Three lower bounds compared for a cosh-type well on the line

(a) A particle on the line has H = −d²/dx² + V with V = (1/2) cosh²x (ħ²/2m = 1). E₀ is its lowest energy. Bound E₀ by a solvable potential, by a factorization and by Temple's inequality.
(b) As in (a), with V = 4 cosh²x.

Bounds are rounded outwards (lower ones down, upper ones up), and energy variances are rounded up. Gaps, percentages and ratios of misses come from the rounded numbers as printed.

(a) The ground state has no node, so work among even states. Put y = sech²x ∈ (0, 1], so that y′ = −2y tanh x, tanh²x = 1 − y and V = 1/(2y).

The Pöschl–Teller potential V₀ = −10y/9 has levels eₙ = −(2/3 − 2n)² for n < 1/3, and a continuum from 0. Since
  y(V − V₀ − 40/27) = 1/2 − 40y/27 + 10y²/9 = (10/9)(y − 2/3)² + 1/162 ≥ 0
min–max gives E₀ ≥ −4/9 + 40/27 = 28/27.

For real W(x), integrating ‖ψ′ + Wψ‖² by parts gives H = A†A + U, with A = d/dx + W and U = V + W′ − W². As A†A ≥ 0, E₀ ≥ inf U, and a number lies under U if the difference can be written with no negative term. With W = (a + by + ky²) tanh x, U = 1/(2y) − a² + (a² − 2ab + a − 2b)y + (2ab − 2ak − b² + 3b − 4k)y² + (2ak + b² − 2bk + 5k)y³ + (2bk − k²)y⁴ + k²y⁵, and inf U is largest near a = 1.77, b = −1.66 and k = 0.752. For W = (7/4 − 5y/3 + 5y²/6) tanh x,
  W′ = 61y/12 − 25y²/3 + 25y³/6 and W² = 49/16 − 427y/48 + 415y²/36 − 305y³/36 + 125y⁴/36 − 25y⁵/36
  U = 1/(2y) − 49/16 + 671y/48 − 715y²/36 + 455y³/36 − 125y⁴/36 + 25y⁵/36
  y(U − 131/100) = 1/2 − 1749y/400 + 671y²/48 − 715y³/36 + 455y⁴/36 − 125y⁵/36 + 25y⁶/36 = (y − 4/5)²[(y − 1/3)²[(25/36)(y − 41/30)² + 3703/648] + 1/9720 + 19y/9720 + y²/16] + (1/750 − y/2000) ≥ 0
so E₀ ≥ 131/100 = 1.31.

Let E₁ be the next level in this sector. The Pöschl–Teller potential V₀ = −12y has levels eₙ = −(3 − 2n)² for n < 3/2, and a continuum from 0. Since
  y(V − V₀ − 24/5) = 1/2 − 24y/5 + 12y² = 12(y − 1/5)² + 1/50 ≥ 0
min–max gives E₁ ≥ −1 + 24/5 = 19/5. If E₁ ≥ ρ, then (H − E₀)(H − ρ) ≥ 0, so a state of mean energy η < ρ and variance σ² gives Temple's bounds η − σ²/(ρ − η) ≤ E₀ ≤ η.

For ψ = (1 − y/2)φ with φ = sech³x, (H − 2)ψ = (1/(2y) − 45/4 + 51y/2 − 15y²)φ. Averaging over the normalized φ², ⟨yⁿ⁺¹⟩/⟨yⁿ⟩ = 2(n + 3)/(2n + 7), so ⟨1/y²⟩ = 15/8, ⟨1/y⟩ = 5/4, ⟨y⟩ = 6/7, ⟨y²⟩ = 16/21, ⟨y³⟩ = 160/231 and ⟨y⁴⟩ = 640/1001. Then
  ‖ψ‖² = ⟨1 − y + y²/4⟩ = 1 − 6/7 + 4/21 = 1/3
  (ψ, (H − 2)ψ) = ⟨1/(2y) − 23/2 + 249y/8 − 111y²/4 + 15y³/2⟩ = 5/8 − 23/2 + 747/28 − 148/7 + 400/77 = −89/616
  ‖(H − 2)ψ‖² = ⟨1/(4y²) − 45/(4y) + 2433/16 − 2355y/4 + 3951y²/4 − 765y³ + 225y⁴⟩ = 15/32 − 225/16 + 2433/16 − 7065/14 + 5268/7 − 40800/77 + 144000/1001 = 12279/32032
so η = 2 + (−89/616)/(1/3) = 965/616 and σ² = (12279/32032)/(1/3) − (267/616)² < 0.963. Thus E₀ ≥ 965/616 − 0.963/(19/5 − 965/616) > 1.135.

So 1.310 ≤ E₀ ≤ 1.567, a gap of 28% of the zero-point energy (0.909). Numerically (uncertified) E₀ ≈ 1.4091. On the same scale the lower bounds 1.037, 1.310 and 1.135 miss it by 41%, 11% and 30%, and the upper by 17%. Here the factorization comes 0.2741/0.0991 ≈ 2.8 times closer than Temple's inequality.

(b) Put y = sech²x ∈ (0, 1], so that y′ = −2y tanh x, tanh²x = 1 − y and V = 4/y.

The Pöschl–Teller potential V₀ = −6y has levels eₙ = −(2 − 2n)² for n < 1, and a continuum from 0. Since
  y(V − V₀ − 39/4) = 4 − 39y/4 + 6y² = 6(y − 13/16)² + 5/128 ≥ 0
min–max gives E₀ ≥ −4 + 39/4 = 23/4.

With W = (a + by) tanh x, U = 4/y − a² + (a² − 2ab + a − 2b)y + (2ab − b² + 3b)y² + b²y³, and inf U is largest near a = 3.34 and b = −1.24. For W = (27/8 − 5y/4) tanh x,
  W′ = 47y/8 − 15y²/4 and W² = 729/64 − 1269y/64 + 10y² − 25y³/16
  U = 4/y − 729/64 + 1645y/64 − 55y²/4 + 25y³/16
  y(U − 97/16) = 4 − 1117y/64 + 1645y²/64 − 55y³/4 + 25y⁴/16 = (y − 3/5)²[(1 − y)(165/16 − 25y/16) + 2031/5632] + (1225/5632)(y − 149/175)² ≥ 0
so E₀ ≥ 97/16 > 6.062.

The Pöschl–Teller potential V₀ = −20y has levels eₙ = −(4 − 2n)² for n < 2, and a continuum from 0. Since
  y(V − V₀ − 160/9) = 4 − 160y/9 + 20y² = 20(y − 4/9)² + 4/81 ≥ 0
min–max gives E₁ ≥ −4 + 160/9 = 124/9.

For ψ = (1 − y/2)φ with φ = sech⁴x, (H − 6)ψ = (4/y − 24 + 41y − 21y²)φ. Averaging over the normalized φ², ⟨yⁿ⁺¹⟩/⟨yⁿ⟩ = 2(n + 4)/(2n + 9), so ⟨1/y²⟩ = 35/24, ⟨1/y⟩ = 7/6, ⟨y⟩ = 8/9, ⟨y²⟩ = 80/99, ⟨y³⟩ = 320/429 and ⟨y⁴⟩ = 896/1287. Then
  ‖ψ‖² = ⟨1 − y + y²/4⟩ = 1 − 8/9 + 20/99 = 31/99
  (ψ, (H − 6)ψ) = ⟨4/y − 26 + 53y − 83y²/2 + 21y³/2⟩ = 14/3 − 26 + 424/9 − 3320/99 + 1120/143 = 32/429
  ‖(H − 6)ψ‖² = ⟨16/y² − 192/y + 904 − 2136y + 2689y² − 1722y³ + 441y⁴⟩ = 70/3 − 224 + 904 − 5696/3 + 215120/99 − 183680/143 + 43904/143 = 14/99
so η = 6 + (32/429)/(31/99) = 2514/403 and σ² = (14/99)/(31/99) − (96/403)² < 0.395. Thus E₀ ≥ 2514/403 − 0.395/(124/9 − 2514/403) > 6.185.

So 6.185 ≤ E₀ ≤ 6.239, a gap of 2.4% of the zero-point energy (2.23). Numerically (uncertified) E₀ ≈ 6.2265. On the same scale the lower bounds 5.750, 6.062 and 6.185 miss it by 21%, 7.4% and 1.9%, and the upper by 0.56%. Here Temple's inequality comes 0.1645/0.0415 ≈ 4.0 times closer than the factorization.